The transverse-field Ising model on a 9-site fragment of the body-centred cubic lattice, at Γ = 0.5

With Pauli matrices on 9 sites, H = C − Γ Σ Xᵢ and C = Σ J ZᵢZⱼ over 12 bonds:
J = 1 on 1–4, 1–5, 2–5, 3–5, 4–6, 4–7, 4–8, 5–7, 5–8, 6–9, 7–9, 8–9
Bound the lowest energy E₀.

Bounds are rounded outwards (lower ones down, upper ones up), and the values g(b) are rounded down before they are summed. Errors come from the printed bounds.

C is least, −12, in 2 configurations, such as {1,2,3,6,7,8} down. So −12 − 9×0.5 = −16.5 ≤ E₀ ≤ −12. Give each site half of its bonds' energy, of size at most ½Σ|J|. Xᵢ anticommutes with that, so E₀ ≥ −2×√(0.5² + 0.5²) − 2×√(0.5² + 1²) − 3×√(0.5² + 1.5²) − √(0.5² + 2²) − √(0.5² + 2.5²) ≥ −13.005.

No off-diagonal element is positive, so E₀ ≥ min Hψ/ψ over configurations, for any ψ > 0 (Barta). Take ψ = r^(C/2) with r = 0.58. If flipping site i raises C by 2bᵢ, then Hψ/ψ = Σ g(bᵢ) with g(b) = −b/2 − 0.5×0.58ᵇ, which is at least −2.533 at b = 5, −2.057 at 4, −1.598 at 3, −1.169 at 2, −0.79 at 1, −0.5 at 0, −0.363 at −1, −0.487 at −2, −1.063 at −3, −2.419 at −4, −5.118 at −5. The worst configuration at each value of C:
C | configurations | down spins of the worst | Hψ/ψ
−12 | 2 | {1,2,3,6,7,8} | g(5) + g(4) + 3g(3) + 2g(2) + 2g(1) ≥ −13.302
−10 | 4 | {1,2,6,7,8} | g(4) + 4g(3) + 2g(2) + g(1) + g(−1) ≥ −11.94
−8 | 6 | {1,2,3,7,8} | g(5) + 2g(3) + 2g(2) + 3g(1) + g(−2) ≥ −10.924
−6 | 20 | {4,5} | g(5) + g(4) + g(2) + 4g(1) + g(0) + g(−3) ≥ −10.482
−4 | 54 | {1,2,3,4,6,7,8} | g(5) + g(3) + 4g(1) + 2g(0) + g(−4) ≥ −10.71
−2 | 104 | {1,2,3,5,6,7,8} | g(4) + g(3) + g(2) + 2g(1) + g(0) + 2g(−1) + g(−5) ≥ −12.748
0 | 132 | {1,4,6,7,8} | g(3) + 3g(1) + 2g(0) + 2g(−1) + g(−4) ≥ −8.113
2 | 104 | {1,2,3,5,7,8} | g(2) + 3g(1) + g(0) + 2g(−1) + g(−2) + g(−5) ≥ −10.37
4 | 54 | {4} | g(4) + 2g(0) + 4g(−1) + g(−3) + g(−5) ≥ −10.69
6 | 20 | {1…8} | g(3) + g(0) + 4g(−1) + g(−2) + g(−4) + g(−5) ≥ −11.574
8 | 6 | {6} | g(2) + 3g(−1) + 2g(−2) + 2g(−3) + g(−5) ≥ −10.476
10 | 4 | {2} | g(1) + g(−1) + 2g(−2) + 4g(−3) + g(−4) ≥ −8.798
12 | 2 | {} | 2g(−1) + 2g(−2) + 3g(−3) + g(−4) + g(−5) ≥ −12.426
So Barta's bound is E₀ ≥ −13.302.

The eigenvector certifies −12.54385 ≤ E₀ ≤ −12.54384. It has mean X ≈ 0.24, and weight ≈ 0.84 on the 2 minima of C. Optimized Barta and Rayleigh bounds, with sizes counted after symmetry, and errors from that upper end relative to the 0.54384 that it gains below −12:
  log ψ ∝ C (1 parameter): −13.275 (134%) and −12.412 (24%)
  a weight per bond (8 parameters): −13.099 (102%) and −12.461 (15%)
  + ZᵢZⱼ at distance 2 (18 parameters): −12.587 (7.9%) and −12.513 (5.7%)
  + all ZᵢZⱼ (23 parameters): −12.575 (5.7%) and −12.524 (3.6%)
  + any function of each bᵢ (30 parameters): −12.5499 (1.1%) and −12.5416 (0.41%)
Minimizing ⟨H⟩ subject only to ⟨O†O⟩ ≥ 0 needs no enumeration. It gives −12.612 (13%; 76 moments) with O spanned by 1 and single Paulis, −12.612 (13%; 137 moments) with bond ZZ too and −12.5450 (0.21%; 631 moments, 0.3 s) with all bond strings.

The two simple lower bounds at other fields, each retuned:
Γ | anticommutation ≥ | r | Barta ≥ | E₀ ≤
0.25 | −12.27 | 0.49 | −12.48 | −12.13
1 | −15.41 | 0.686 | −15.66 | −14.08
3 | −29.99 | 0.8534 | −30.04 | −28.12
10 | −90.97 | 0.9515 | −90.98 | −90.30